The fourth gap of the optical superlattice 0.8 cos 2x − 2 cos 6x

An atom on the infinite line has H = −d²/dx² + V with V = 0.8 cos 2x − 2 cos 6x, of period π, in recoil units. Bound the gap between bands 4 and 5.

Bounds are rounded outwards (lower ones down, upper ones up). Percentages, and bounds on the gap for this V, come from the printed numbers.

V is even, so by Floquet theory gap n lies between the levels aₙ and bₙ that grow out of cos nx and sin nx. Here they are a₄ and b₄, of period π. Subdividing the period proves V ≥ v = −2.42, against −2.8 from the amplitudes alone.

a₄ is the third level among 1, cos 2x, cos 4x, …, where
V × 1 = 0.8 cos 2x − 2 cos 6x
V cos 2x = 0.4 − 0.6 cos 4x − cos 8x
V cos 4x = −0.6 cos 2x + 0.4 cos 6x − cos 10x
V cos 6x = −1 + 0.4 cos 4x + 0.4 cos 8x − cos 12x
V cos 8x = −cos 2x + 0.4 cos 6x + 0.4 cos 10x − cos 14x
Twice the mean of f(H − E)g, for f and g up to cos 8x, is the matrix

  [−2E, 0.8, 0, −2, 0]
  [0.8, 4 − E, −0.6, 0, −1]
  [0, −0.6, 16 − E, 0.4, 0]
  [−2, 0, 0.4, 36 − E, 0.4]
  [0, −1, 0, 0.4, 64 − E]

At E = 16.022 its pivots in Gaussian elimination (exact in sign) are −32.0, −12.0, 0.00799, −0.160 and 75.6. As three are negative, min–max gives a₄ < 16.022. On the omitted waves H − E ≥ q² + v − E, where q ≥ 10 is the wave number. So the Schur complement is at least the matrix minus Σ uuᵀ/(q² + v − E), with u each wave's column of couplings. For the lower bound take E = 16.009:

omitted | u | denominator
cos 10x | (0, 0, −1, 0, 0.4) | 100 − 2.42 − 16.009 = 81.571
cos 12x | (0, 0, 0, −1, 0) | 144 − 2.42 − 16.009 = 125.571
cos 14x | (0, 0, 0, 0, −1) | 196 − 2.42 − 16.009 = 177.571

The entries that change are
(3, 3): −0.009 − 1/81.571 ≈ −0.02126
(3, 5): 0 + 0.4/81.571 ≈ 0.00490
(4, 4): 19.991 − 1/125.571 ≈ 19.98304
(5, 5): 47.991 − 0.16/81.571 − 1/177.571 ≈ 47.98341

The pivots become −32.0, −12.0, 0.00877, 1.63 and 45.0. As only two are negative, a₄ ≥ 16.009.

b₄ is the second level among sin 2x, sin 4x, sin 6x, …, where
V sin 2x = 1.4 sin 4x − sin 8x
V sin 4x = 1.4 sin 2x + 0.4 sin 6x − sin 10x
V sin 6x = 0.4 sin 4x + 0.4 sin 8x − sin 12x
V sin 8x = −sin 2x + 0.4 sin 6x + 0.4 sin 10x − sin 14x
V sin 10x = −sin 4x + 0.4 sin 8x + 0.4 sin 12x − sin 16x
Up to sin 10x the matrix is

  [4 − E, 1.4, 0, −1, 0]
  [1.4, 16 − E, 0.4, 0, −1]
  [0, 0.4, 36 − E, 0.4, 0]
  [−1, 0, 0.4, 64 − E, 0.4]
  [0, −1, 0, 0.4, 100 − E]

At E = 16.142 its pivots are −12.1, 0.0194, 11.6, 46.6 and −6.47. As two are negative, b₄ < 16.142. For the lower bound take E = 16.141:

omitted | u | denominator
sin 12x | (0, 0, −1, 0, 0.4) | 144 − 2.42 − 16.141 = 125.439
sin 14x | (0, 0, 0, −1, 0) | 196 − 2.42 − 16.141 = 177.439
sin 16x | (0, 0, 0, 0, −1) | 256 − 2.42 − 16.141 = 237.439

The entries that change are
(3, 3): 19.859 − 1/125.439 ≈ 19.8510
(3, 5): 0 + 0.4/125.439 ≈ 0.0032
(4, 4): 47.859 − 1/177.439 ≈ 47.8534
(5, 5): 83.859 − 0.16/125.439 − 1/237.439 ≈ 83.8535

The pivots become −12.1, 0.0204, 12.0, 46.7 and 1.08. As only one is negative, b₄ ≥ 16.141.

So 0.119 ≤ b₄ − a₄ ≤ 0.133. With other numbers of waves in each sector:

waves | a₄ | b₄ | uncertainty/gap | time
3 | [16.008, 16.030] | [16.140, 16.154] | 27% | 2 ms
4 | [16.009, 16.022] | [16.140, 16.153] | 20% | 2 ms
5 | [16.009, 16.022] | [16.1411537, 16.1411593] | 9.9% | 2 ms
6 | [16.0100139, 16.0100194] | [16.14115379, 16.14115442] | 0.0047% | 3 ms
7 | [16.01001399, 16.01001460] | [16.14115379, 16.14115439] | 0.00092% | 3 ms

The gap therefore lies in [0.13113919, 0.13114040]. Against b₄ ≈ 16.141153798 (from a more precise calculation), the upper bound from five waves, 16.141159225, is 0.000005427 too high and the lower one, 16.141153700, is 0.000000098 too low. Using the smallest denominator throughout would leave it 0.000000638 too low. Aronszajn's projection of V − v on the same waves leaves it 0.000000068 too low.

Perturbatively, a₄ − b₄ is about twice the amplitude for scattering from wave number −4 to 4. Keeping only forward steps:
−4 → −2 → 0 → 2 → 4: 0.4×0.4×0.4×0.4/(12×16×12) ≈ 1.11×10⁻⁵
−4 → −2 → 4: 0.4×(−1)/12 ≈ −0.0333
−4 → 2 → 4: (−1)×0.4/12 ≈ −0.0333
Twice their sum is about −0.133, which is 1.01 times the true value.

Changing one amplitude:

amplitude of cos 6x | a₄ − b₄
2 | [0.131, 0.132]
0 | [0.000022, 0.000023]
−1 | [−0.0663, −0.0662]
−2 | [−0.132, −0.131]
−4 | [−0.252, −0.251]
−6 | [−0.356, −0.355]

The change of sign proves that gap 4 closes for some amplitude between −1 and 0.